A one-dimensional mixture of five Bose gases with contact repulsion

Spinless particles fill an infinite line, with ħ = 1, total density 1 and pair potentials λc δ(x − x′). We bound the ground-state energy per particle, E, at λ = 0.05, 0.2, 0.5 and 2.

Species | Density | Mass | c with A | c with B | c with C | c with D | c with E
A (boson) | 0.3 | 1 | 2 | 4 | 1 | 1 | 0
B (boson) | 0.1 | 5 | 4 | 5 | 5 | 2 | 3
C (boson) | 0.3 | 1 | 1 | 5 | 3 | 2 | 3
D (boson) | 0.2 | 0.5 | 1 | 2 | 2 | 2 | 1
E (boson) | 0.1 | 2 | 0 | 3 | 3 | 1 | 5

Bounds on E and e(γ) are rounded outwards (lower ones down, upper ones up). Gaps come from the printed numbers.

A Lieb–Liniger gas of density n, inverse mass μ and coupling g has the energy density μn³e(γ)/2, with γ = g/(μn). Here e rises from γ at weak coupling to π²/3, and is enclosed from its integral equation, at the unrounded γ. The lowest state of any symmetry is bosonic, so this is a lower bound for any set of species that share μ and g. Split H into such pieces, where the μ's of those that hold a species add to at most its 1/mass, and the g's of those that hold a pair to at most its λc. The pieces' energies add to a lower bound.

λ | Piece | n | μ | g | γ | e(γ) ≥ | Energy
0.05 | ABCD | 0.9 | 0.06 | 0.02 | 0.370 | 0.2835 | 0.00620
0.05 | BCDE | 0.7 | 0.113 | 0.05 | 0.632 | 0.4443 | 0.00861
0.05 | ACD | 0.8 | 0.56 | 0.03 | 0.0670 | 0.05990 | 0.00859
0.05 | BCE | 0.5 | 0.0266 | 0.018 | 1.35 | 0.8009 | 0.00133
0.05 | CE | 0.4 | 0.236 | 0.032 | 0.339 | 0.2626 | 0.00198
0.05 | A | 0.3 | 0.38 | 0.05 | 0.439 | 0.3276 | 0.00168
0.05 | B | 0.1 | 0.0004 | 0.162 | 4050 | 3.286 | 7×10⁻⁷
0.05 | E | 0.1 | 0.1244 | 0.15 | 12.1 | 2.437 | 0.00015
So E ≥ 0.0285. Unused coupling: AB 0.18, BC 0.162, BD 0.03, BE 0.082, CE 0.05.
0.2 | ABCD | 0.9 | 0.09 | 0.072 | 0.889 | 0.5835 | 0.01914
0.2 | BCDE | 0.7 | 0.11 | 0.13 | 1.69 | 0.9366 | 0.01767
0.2 | ACD | 0.8 | 0.41 | 0.128 | 0.390 | 0.2965 | 0.03112
0.2 | CDE | 0.6 | 0.16 | 0.07 | 0.729 | 0.4988 | 0.00862
0.2 | CE | 0.4 | 0.23 | 0.2 | 2.17 | 1.109 | 0.00816
0.2 | A | 0.3 | 0.5 | 0.2 | 1.33 | 0.7923 | 0.00535
So E ≥ 0.0900. Unused coupling: AB 0.728, BB 0.798, BC 0.798, BD 0.198, BE 0.47, CE 0.2, EE 0.6.
0.5 | ABCD | 0.9 | 0.14 | 0.2 | 1.59 | 0.8973 | 0.0458
0.5 | BCDE | 0.7 | 0.06 | 0.14 | 3.33 | 1.435 | 0.0148
0.5 | ACD | 0.8 | 0.36 | 0.296 | 1.03 | 0.6526 | 0.0601
0.5 | CDE | 0.6 | 0.27 | 0.356 | 2.20 | 1.116 | 0.0325
0.5 | CE | 0.4 | 0.164 | 0.5 | 7.62 | 2.109 | 0.0111
0.5 | A | 0.3 | 0.5 | 0.504 | 3.36 | 1.442 | 0.0097
0.5 | C | 0.3 | 0.006 | 0.008 | 4.44 | 1.671 | 0.0001
0.5 | D | 0.2 | 1.17 | 0.008 | 0.0342 | 0.03158 | 0.0001
0.5 | E | 0.1 | 0.006 | 1.504 | 2510 | 3.284 | 0.00001
So E ≥ 0.174. Unused coupling: AB 1.8, AC 0.004, AD 0.004, BB 2.16, BC 2.16, BD 0.66, BE 1.36, CD 0.008, CE 0.504, DE 0.004.
2 | ABCD | 0.9 | 0.2 | 0.83 | 4.61 | 1.701 | 0.1240
2 | ACD | 0.8 | 0.41 | 1.17 | 3.57 | 1.490 | 0.1564
2 | CDE | 0.6 | 0.39 | 1.93 | 8.25 | 2.169 | 0.0914
2 | DE | 0.3 | 0.107 | 0.057 | 1.78 | 0.9696 | 0.0014
2 | A | 0.3 | 0.39 | 2 | 17.1 | 2.644 | 0.0139
2 | D | 0.2 | 0.893 | 0.013 | 0.0728 | 0.06479 | 0.0002
2 | E | 0.1 | 0.003 | 8.013 | 26700 | 3.288 | 5×10⁻⁶
So E ≥ 0.387. Unused coupling: AB 7.17, BB 9.17, BC 9.17, BD 3.17, BE 6, CC 2.07, CD 0.07, CE 4.07, DE 0.013.

From above, a group of species shares one Lieb–Liniger wavefunction, with μ averaged over its particles and g over its pairs. Groups that overlap are independent, and add the mean field λc n n′ for each two of their species. Separate domains divide the line; n is then the density inside one, and its energy is weighted by its share.

λ | Group | Domain (share) | n | μ | g | γ | e(γ) ≤ | Energy
0.05 | A | 1 (0.85) | 6/17 | 1 | 0.1 | 0.283 | 0.2246 | 0.00420
0.05 | CE | 1 (0.85) | 8/17 | 0.875 | 5/32 | 0.379 | 0.2896 | 0.01122
0.05 | D | 1 (0.85) | 4/17 | 2 | 0.1 | 0.213 | 0.1739 | 0.00193
0.05 | B | 2 (0.15) | 2/3 | 0.2 | 0.25 | 1.88 | 1.007 | 0.00448
Mean field adds 0.01706, so E ≤ 0.0389.
0.2 | A | 1 (0.87) | 10/29 | 1 | 0.4 | 1.16 | 0.7151 | 0.01275
0.2 | CE | 1 (0.87) | 40/87 | 0.875 | 0.625 | 1.55 | 0.8841 | 0.03271
0.2 | D | 1 (0.87) | 20/87 | 2 | 0.4 | 0.870 | 0.5739 | 0.00607
0.2 | B | 2 (0.13) | 10/13 | 0.2 | 1 | 6.50 | 1.984 | 0.01174
Mean field adds 0.06667, so E ≤ 0.1300.
0.5 | A | 1 (0.89) | 30/89 | 1 | 1 | 2.97 | 1.344 | 0.0229
0.5 | CDE | 1 (0.89) | 60/89 | 1.25 | 43/36 | 1.42 | 0.8282 | 0.1412
0.5 | B | 2 (0.11) | 10/11 | 0.2 | 2.5 | 13.8 | 2.521 | 0.0208
Mean field adds 0.0843, so E ≤ 0.270.
2 | A | 1 (0.33) | 10/11 | 1 | 4 | 4.40 | 1.6632 | 0.2062
2 | E | 1 (0.33) | 10/33 | 0.5 | 10 | 66.0 | 3.0995 | 0.0071
2 | B | 2 (0.08) | 1.25 | 0.2 | 10 | 40.0 | 2.9849 | 0.0466
2 | C | 3 (0.36) | 5/6 | 1 | 6 | 7.20 | 2.0647 | 0.2151
2 | D | 4 (0.23) | 20/23 | 2 | 4 | 2.30 | 1.1501 | 0.1739
So E ≤ 0.649.

Method | λ = 0.05 | λ = 0.2 | λ = 0.5 | λ = 2
E ≥, pieces of one species (0.04 s per λ) | 0.0107 | 0.0309 | 0.054 | 0.090
E ≥, pieces of up to two species (0.2 s) | 0.0217 | 0.0674 | 0.126 | 0.250
E ≥, pieces of up to three species (0.3 s) | 0.0277 | 0.0880 | 0.170 | 0.367
E ≥, pieces of up to four species (0.3 s) | 0.0285 | 0.0900 | 0.174 | 0.387
E ≥, pieces of up to five species (0.3 s) | 0.0285 | 0.0900 | 0.174 | 0.387
E ≤, all independent | 0.0468 | 0.1750 | 0.415 | 1.531
E ≤, one group | 0.0453 | 0.1576 | 0.334 | 0.834
E ≤, all apart | 0.0565 | 0.1832 | 0.364 | 0.822
E ≤, best grouping | 0.0389 | 0.1300 | 0.270 | 0.649
best gap/upper bound | 27% | 31% | 36% | 40%